Two-electron density-matrix bounds for the azidyl radical (N₃), (15e, 12o)

The model geometry is linear, with these bond lengths in Å: N1–N2, N2–N3 1.17. H is the Coulomb Hamiltonian of 15 electrons in the 12 natural orbitals of a ²B₃g CASSCF/cc-pVDZ solution, with 3 inner orbitals (2 ag, 1 b₁u) kept full. This finite model is defined by its integrals in double precision, and its lower bounds say nothing about the continuum.

Orbitals (D2h labels; main atomic weights):
1 (ag): mainly s (σ); N1/N3 2s 84%, N2 2s 15%
2 (b₁u): mainly s (σ); N1/N3 2s 77%, N2 2p 15%
3 (ag): σ(N–N); N1/N3 2p 55%, N2 2s 39%
4 (b₁u): σ(N–N); N1/N3 2p 56%, N2 2p 42%
5 (b₃u): π(N–N); N2 2p 59%, N1/N3 2p 41%
6 (b₂u): π(N–N); N2 2p 61%, N1/N3 2p 39%
7 (b₂g), 8 (b₃g): nonbonding π; N1/N3 2p 99%
9 (b₃u): π*(N–N); N1/N3 2p 59%, N2 2p 41%
10 (b₂u): π*(N–N); N1/N3 2p 61%, N2 2p 39%
11 (ag): σ*(N–N); N2 2s 45%, N1/N3 2p 42%
12 (b₁u): σ*(N–N); N2 2p 40%, N1/N3 2p 36%

The determinant Φ with occupations |222222210000⟩ and unpaired spins up lies at −163.2309 hartree. E is H's lowest doublet eigenvalue, in millihartree (mEh) from there, and −E will be called the correlation energy. How closely does each positivity condition bound E, and what does it forbid?

Energy bounds are rounded outwards (lower ones down, upper ones up). The gaps and percentages that follow come from the printed numbers, and are rounded down where marked ≥.

⟨H⟩ is linear in the one- and two-electron density matrices (the moments), so its minimum under conditions that every state obeys is a lower bound, here certified in interval arithmetic. The minimizing moments are called the optimum. With annihilators a, occupations n = a†a and their total N, ⟨B†B⟩ ≥ 0 for any linear combination B of monomials aa (D), a†a† (Q) or a†a (G). For aaa (T1) or a†aa (T2), the three-electron terms cancel in ⟨B†B + BB†⟩ ≥ 0. With S_z = S = 1/2, the sum rules are ⟨X(N↑ − 8)⟩ = ⟨X(N↓ − 7)⟩ = ⟨XS₊⟩ = 0 for X = 1 or a†a. They fix 28 ↑↑, 56 ↑↓ and 21 ↓↓ electron pairs, and 6, 20 and 10 hole pairs. The 2,236 distinct moments fill blocks of these sizes.
operators | Ag | B₁g | B₂g | B₃g | Au | B₁u | B₂u | B₃u
D, Q, ΔS_z = 0 | 28 | 10 | 18 | 18 | 8 | 26 | 18 | 18
D, Q, ΔS_z = ±1 | 8 | 5 | 9 | 9 | 4 | 13 | 9 | 9
G, ΔS_z = 0 | 56 | 20 | 36 | 36 | 16 | 52 | 36 | 36
G, ΔS_z = ±1 | 28 | 10 | 18 | 18 | 8 | 26 | 18 | 18
T1, ΔS_z = ±1/2 | 117 | 81 | 101 | 101 | 81 | 117 | 97 | 97
T1, ΔS_z = ±3/2 | 28 | 27 | 30 | 30 | 27 | 28 | 25 | 25
T2, ΔS_z = ±1/2 | 387 | 243 | 315 | 315 | 243 | 387 | 315 | 315
T2, ΔS_z = ±3/2 | 117 | 81 | 101 | 101 | 81 | 117 | 97 | 97

H couples Φ by V = 152 mEh to a function with occupations |222221210100⟩ that lies Δ = 739 above it, so those two alone reach about Δ/2 − √(V² + Δ²/4) = −30. Full CI (23,570 ²B₃g functions) gives a state Ψ with the leading weights |222222210000⟩ 0.878, |222221210100⟩ 0.019, |222222012000⟩ 0.015, |222222101100⟩ 0.012, |222221121000⟩ 0.0090, |222211211100⟩ 0.0070 and occupations 1.994, 1.994, 1.981, 1.973, 1.972, 1.935, 1.931, 0.997, 0.097, 0.077, 0.032, 0.016. Another doublet lies only about 3.2 mEh higher, so an optimum may resemble a mixture of states more than Ψ. Ψ proves E ≤ −226.55 and is numerically exact, so a lower bound's gap to that is its own slack. Among cheaper upper bounds, CISD (179 functions) gives −201, CISDT (1,292 functions) gives −214.7 and CISDTQ (5,263 functions) gives −225.59, with excitations counted by orbital occupations.

In the ladder, Pauli caps each spin orbital at one electron. An eigenvalue is the least value of a condition's mean square over B with coefficients of norm 1, and the last column has those below −10⁻⁵ of the next two conditions, at each optimum.
conditions | E ≥ | gap | gap over −E | seconds | eigenvalues
D | −25303 | 25076.45 | 11069% | 26 | Q −6.4, G −48
D+Pauli | −18114 | 17887.45 | 7896% | 17 | Q −1.0, G −13
DQ | −2370 | 2143.45 | 946% | 13 | G −2.5, T1 −0.45
DG | −339.2 | 112.65 | 50% | 17 | Q −0.11, T1 −0.10
DQG | −283.6 | 57.05 | 25% | 19 | T1 −0.023, T2 −0.032
DQG+T1 | −263.9 | 37.35 | 16% | 36 | T2 −0.013
DQG+T2 | −230.23 | 3.68 | 1.6% | 138 | T1 −0.0015
DQG+T1+T2 | −230.22 | 3.67 | 1.6% | 146 | –

D alone lets orbital 1 [mainly s (σ)] hold 5.14 electrons, and Pauli closes 29% of the D gap.

The D+Pauli optimum violates Q, for example on orbitals 1 [mainly s (σ)] and 8 [nonbonding π]. For B = a†₁↑a†₈↑, B†B = (1−n₁↑)(1−n₈↑) = 1 − n₁↑ − n₈↑ + n₁↑n₈↑ has the rounded mean 0.000 in Ψ, but −0.999 in that optimum. In all, Q closes 88% of the D+Pauli gap. Imposing this inequality alone gives E ≥ −18066, or 0.3% of the gain from Q. All of Q on these 2 orbitals gives E ≥ −17981, or 0.8% of that gain.

The DQ optimum violates G, for example on orbitals 1, 2 [mainly s (σ)] and 11, 12 [σ*(N–N)]. Take B₁ = a†₁↓a₁₁↑ and B₂ = a†₂↓a₁₂↑.
rounded mean of | Ψ | DQ
B₁†B₁ = (1−n₁↓)n₁₁↑ = n₁₁↑ − n₁↓n₁₁↑ | 0.0008 | 0.0065
B₂†B₂ = (1−n₂↓)n₁₂↑ = n₁₂↑ − n₂↓n₁₂↑ | 0.0004 | −0.1270
B₁†B₂ = a†₁₁↑a₁↓a†₂↓a₁₂↑ = −a†₂↓a†₁₁↑a₁₂↑a₁↓ | −0.0005 | −0.3902
The last column's −0.1270 for B₂ is already impossible, and the cross term makes it worse. For B = B₁ + B₂, ⟨B†B⟩ = 0.0065 − 0.1270 − 2×0.3902 = −0.9009, against 0.0002 in Ψ. In all, G closes 97% of the DQ gap. Imposing this 2×2 block alone gives E ≥ −2363, or 0.3% of the gain from G. All of G on these 4 orbitals gives E ≥ −2347, or 1.1% of that gain.

The DG optimum violates Q, for example on orbitals 7, 8 [nonbonding π]. For B = a†₇↑a†₈↑, B†B = (1−n₇↑)(1−n₈↑) = 1 − n₇↑ − n₈↑ + n₇↑n₈↑ has the mean 0.006 in Ψ, but −0.025 in that optimum. In all, Q closes 49% of the DG gap. Imposing this inequality alone gives E ≥ −338.7, or 0.9% of the gain from Q. All of Q on these 2 orbitals gives E ≥ −338.6, or 1.1% of that gain.

The DQG optimum violates T1, for example on orbitals 6 [π(N–N)], 8 [nonbonding π] and 10 [π*(N–N)]. For B = a₁₀↓a₈↓a₆↓ (braces are anticommutators), {B†, B} = n₆↓n₈↓n₁₀↓ + (1−n₆↓)(1−n₈↓)(1−n₁₀↓) = 1 − n₆↓ − n₈↓ − n₁₀↓ + n₆↓n₈↓ + n₆↓n₁₀↓ + n₈↓n₁₀↓ has the mean 0.002 in Ψ, but −0.021 in that optimum. In all, T1 closes 35% of the DQG gap. Imposing this inequality alone gives E ≥ −282.8, or 4.1% of the gain from T1. All of T1 on these 3 orbitals gives E ≥ −282.2, or 7.1% of that gain.

The DQG optimum violates T2, for example on orbitals 7, 8 [nonbonding π] and 9, 10 [π*(N–N)]. Take B₁ = a†₈↑a₇↓a₇↑ and B₂ = a†₁₀↑a₉↑a₇↓.
rounded mean of | Ψ | DQG
{B₁†, B₁} = n₇↑n₇↓(1−n₈↑) + (1−n₇↑)(1−n₇↓)n₈↑ = n₈↑ + n₇↑n₇↓ − n₇↑n₈↑ − n₇↓n₈↑ | 0.034 | 0.049
{B₂†, B₂} = n₇↓n₉↑(1−n₁₀↑) + (1−n₇↓)(1−n₉↑)n₁₀↑ | 0.031 | 0.006
{B₁†, B₂} = −[n₇↓ + (1−n₇↓)]a†₇↑a†₁₀↑a₉↑a₈↑ = −a†₇↑a†₁₀↑a₉↑a₈↑ | 0.023 | 0.038
In the last column the cross term's size exceeds the Cauchy–Schwarz limit √(0.049×0.006) = 0.017. For B = B₁ − B₂, ⟨B†B + BB†⟩ = 0.049 + 0.006 − 2×0.038 = −0.021, against 0.019 in Ψ. In all, T2 closes 94% of the DQG gap. Imposing this 2×2 block alone gives E ≥ −283.4, or 0.4% of the gain from T2. All of T2 on these 4 orbitals gives E ≥ −282.4, or 2.2% of that gain.

The DQG+T1 optimum violates T2, for example on orbitals 5, 6 [π(N–N)], 7, 8 [nonbonding π] and 9, 10 [π*(N–N)]. Take B₁ = a†₈↑a₇↓a₇↑, B₂ = a†₁₀↑a₉↑a₇↓ and B₃ = a†₆↑a₇↓a₅↑.
rounded mean of | Ψ | DQG+T1
{B₁†, B₁} = n₇↑n₇↓(1−n₈↑) + (1−n₇↑)(1−n₇↓)n₈↑ = n₈↑ + n₇↑n₇↓ − n₇↑n₈↑ − n₇↓n₈↑ | 0.0343 | 0.0407
{B₂†, B₂} = n₇↓n₉↑(1−n₁₀↑) + (1−n₇↓)(1−n₉↑)n₁₀↑ | 0.0305 | 0.0325
{B₃†, B₃} = n₅↑(1−n₆↑)n₇↓ + (1−n₅↑)n₆↑(1−n₇↓) | 0.0179 | 0.0218
{B₁†, B₂} = −[n₇↓ + (1−n₇↓)]a†₇↑a†₁₀↑a₉↑a₈↑ = −a†₇↑a†₁₀↑a₉↑a₈↑ | 0.0230 | 0.0330
{B₁†, B₃} = [n₇↓ + (1−n₇↓)]a†₆↑a†₇↑a₈↑a₅↑ = a†₆↑a†₇↑a₈↑a₅↑ | −0.0009 | 0.0010
{B₂†, B₃} = −[n₇↓ + (1−n₇↓)]a†₆↑a†₉↑a₁₀↑a₅↑ = −a†₆↑a†₉↑a₁₀↑a₅↑ | 0.0111 | 0.0158
For B = 2B₁ − 3B₂ + 2B₃, the last column gives ⟨B†B + BB†⟩ = 4×0.0407 + 9×0.0325 + 4×0.0218 − 12×0.0330 + 8×0.0010 − 12×0.0158 = −0.0351, against 0.0669 in Ψ. In all, T2 closes 90% of the DQG+T1 gap. Imposing this 3×3 block alone gains next to nothing. All of T2 on these 6 orbitals gives E ≥ −261.3, or 7.7% of the gain from T2.

The optima's moments, here and above, are uncertified. In this selection, n with no arrow counts both spins, and S is an orbital's spin.
rounded mean of | Ψ | DQG+T1+T2 | DQG+T1 | DQG | DQ
n₁ | 1.994 | 1.994 | 1.990 | 1.990 | 1.589
n₂ | 1.994 | 1.993 | 1.988 | 1.989 | 1.544
n₃ | 1.981 | 1.981 | 1.975 | 1.971 | 1.459
n₄ | 1.973 | 1.972 | 1.968 | 1.968 | 1.379
n₅ | 1.972 | 1.962 | 1.944 | 1.943 | 1.676
n₆ | 1.935 | 1.939 | 1.938 | 1.939 | 1.666
n₇ | 1.931 | 1.731 | 1.541 | 1.489 | 1.262
n₈ | 0.997 | 1.191 | 1.382 | 1.421 | 1.232
n₉ | 0.097 | 0.100 | 0.108 | 0.113 | 0.853
n₁₀ | 0.077 | 0.088 | 0.105 | 0.117 | 0.823
n₁₁ | 0.032 | 0.033 | 0.040 | 0.039 | 0.975
n₁₂ | 0.016 | 0.017 | 0.020 | 0.023 | 0.542
a†₉↑a†₉↓a₇↓a₇↑ | −0.125 | −0.101 | −0.089 | −0.091 | −0.378
a†₁₀↑a†₁₀↓a₆↓a₆↑ | −0.082 | −0.080 | −0.092 | −0.093 | −0.080
a†₉↑a†₉↓a₅↓a₅↑ | −0.063 | −0.068 | −0.087 | −0.089 | −0.153
S₇·S₉ | −0.021 | −0.020 | −0.017 | −0.015 | 0.399
S₆·S₈ | −0.011 | −0.011 | −0.009 | −0.012 | 0.040

So −230.22 ≤ E ≤ −226.55. CISD provably holds at least 201/283.6 ≥ 70.8% of the correlation energy by DQG, and 201/230.22 ≥ 87.3% by DQG+T1+T2.